Local-energy lower bounds in the M = 0⁻ sector of charges −1, −1, +2 with masses 4, 1, 12 in a plane

Particles 1, 2 and 3 have charges −1, −1, +2 and masses 4, 1, 12, and move in a continuous plane, with 1/r potentials. With ħ = 1,
H = p₁²/8 + p₂²/2 + p₃²/24 − 2/r₁ − 2/r₂ + 1/r₁₂,
where r₁ and r₂ are measured from particle 3 and p₃ = −p₁ − p₂.
The M = 0⁻ sector has angular momentum 0 and odd parity under reflection. It has no s orbitals, so its continuum starts at E∞ = −8/3, the 2p energy of the pair (1, 3), whose reduced mass is 3. Bound the bottom E₁ of its spectrum from below without knowing any higher level, with gaps relative to the binding energy B = E∞ − E₁.

Bounds and the final range are rounded outwards (lower ends down, upper ends up). Gaps come from the printed numbers.

Barta's inequality. Every function of the sector is A times a function of r₁, r₂, r₁₂, with A = x₁y₂ − y₁x₂. Take φ = N exp(−S) with N = A, which needn't be normalizable. Writing ψ = φf gives ⟨H⟩ = ∫ |φ|² Σᵢ|∇ᵢf|²/(2mᵢ) + ⟨Hφ/φ⟩, so E₁ is at least the infimum of the local energy Hφ/φ = V + Σᵢ(ΔᵢS − |∇ᵢS|² + 2∇ᵢS·∇ᵢN/N)/(2mᵢ), as the kinetic energy annihilates N. The poles of the potential V cancel if S's slope in each distance is exactly that pair's reduced mass times its attraction, divided by ½ (in a plane) plus the order of N's zero where that pair meets, here 3 × 2/1.5, (12/13) × 2/1.5 and −0.8 × 1/1.5. That gives S₀ = 4r₁ + (16/13)r₂ − (8/15)r₁₂ and, with θᵢ the angle at particle i,
Hφ/φ = −2144/585 + (8/15) cos θ₁ + (128/195) cos θ₂ − (16/39) cos θ₃.
This is least on a straight line, since a stationary triangle would need all three cosines' coefficients to share a strict sign. With particle 1, 2 or 3 in the middle it is −2312/585, −2456/585 or −1208/585, so E₁ ≥ −2456/585. Dropping the repulsion and p₃² gives −40/9, which is worse. From above, 126 Hylleraas terms give E₁ ≤ −2.88690, which sets the scale B ≈ 0.2202.

Cubic corrections. Take S = S₀ + P/(ℓ² + r₁² + r₂²) with ℓ = 2, where the cubic P leaves those slopes unchanged wherever two particles meet. Hφ/φ is concave in P, so the best P solves a convex problem. Its terms were dropped one at a time, always the one least missed on a sample of triangles. The table admits them in the reverse order, and gives the best bound so far:
term added | E₁ ≥ | gap/B
r₁₂² | −2456/585 | 6.0
r₁³ | −2456/585 | 6.0
r₂³ | −3.712 | 3.7
r₂(r₁² − r₁₂²) | −3.355 | 2.1
r₁(r₂² − r₁₂²) | −3.281 | 1.8
r₁₂³ | −3.231 | 1.6
[r₁r₂(r₁ + r₂ − r₁₂) + r₁₂(r₁² + r₂²)/2] | −3.104 | 0.99
r₂² | −3.099 | 0.96
r₁² | −3.078 | 0.87
r₁₂(r₁² − r₂²) | −3.077 | 0.86
With all the terms, ℓ = 0.3 gives −3.138, ℓ = 0.7 gives −3.089 and ℓ = 5 gives −3.201.

Certificates. Clearing denominators turns Hφ/φ − E into a polynomial of degree 11, and its Bernstein coefficients are checked to be nonnegative on boxes of size and shape that cover all triangles, however large. With P's coefficients rounded, which can cost a little,
P = 1.1r₁₂² − 1.1r₁³ − 0.92r₂³ proves E₁ ≥ −3.717;
P = 0.84r₁₂² − 0.76r₁³ − 0.41r₂³ − 0.34r₂(r₁² − r₁₂²) proves E₁ ≥ −3.356;
P = 0.919r₁₂² − 1.44r₁³ − 0.819r₂³ − 0.477r₁₂³ − 0.509r₁(r₂² − r₁₂²) − 0.756r₂(r₁² − r₁₂²) + 0.767[r₁r₂(r₁ + r₂ − r₁₂) + r₁₂(r₁² + r₂²)/2] proves E₁ ≥ −3.105. On a few triangles, the local energy of S₀ compares as follows with that for the last P, whose three parts use the unrounded slopes:
r₁, r₂, r₁₂ | Hφ/φ for S₀ | S's three slopes | V | terms linear in S | quadratic term | Hφ/φ
0.7, 1.4, 0.7 | −3.95 | 3.78, 0.764, −0.106 | −2.86 | 3.29 | −2.96 | −2.53
0.7, 1.4, 1.4 | −3.06 | 3.75, 0.832, 0.0740 | −3.57 | 3.52 | −2.86 | −2.91
0.7, 3.5, 2.8 | −3.95 | 3.97, 0.339, 0.288 | −3.07 | 3.14 | −2.66 | −2.59
1.4, 0.7, 0.7 | −4.20 | 3.01, 1.23, −0.144 | −2.86 | 3.55 | −2.71 | −2.02
1.4, 2.1, 2.8 | −2.62 | 3.40, 0.840, 0.141 | −2.024 | 1.635 | −2.447 | −2.836
1.4, 7, 7 | −3.01 | 3.99, 0.387, 0.173 | −1.571 | 1.519 | −2.854 | −2.906
2.1, 2.8, 3.5 | −2.82 | 3.17, 0.845, 0.168 | −1.381 | 1.066 | −2.274 | −2.589
3.5, 1.4, 2.8 | −3.64 | 2.40, 1.51, 0.0994 | −1.6429 | 2.1163 | −2.4148 | −1.9414

What holds the cubic bound down at ℓ = 2. The dual optimum (uncertified) is a distribution over the triangles where Hφ/φ is least. Each row merges nearby triangles and shows the heaviest:
weight | r₁, r₂, r₁₂
61% | 0.70, 2.07, 2.39
23% | 0.05, 1.39, 1.34 (flat)
5% | 0.756, ≈ 0, 0.756 (flat)
5% | infinitely large, as 1.00 : 1.00 : ≈ 0 (flat)
2% | infinitely large, as 1.00 : 0.60 : 0.40 (flat)
2% | infinitely large, as 1.00 : 0.74 : 0.26 (flat)
2% | all others

Higher degrees. Take S = S₀ + P/(ℓ² + r₁² + r₂²)ⁿ, with P of degree 2n + 1 and ℓ from a coarse scan:
n | coefficients | ℓ | E₁ ≥ | gap/B | seconds
1 | 10 | 2 | −3.077 | 0.86 | 0.8
2 | 40 | 0.7 | −2.8992 | 0.056 | 7
3 | 98 | 0.7 | −2.88867 | 0.0080 | 70
So −2.88867 ≤ E₁ ≤ −2.88690. The binding energy lies between 0.22023 and 0.22201.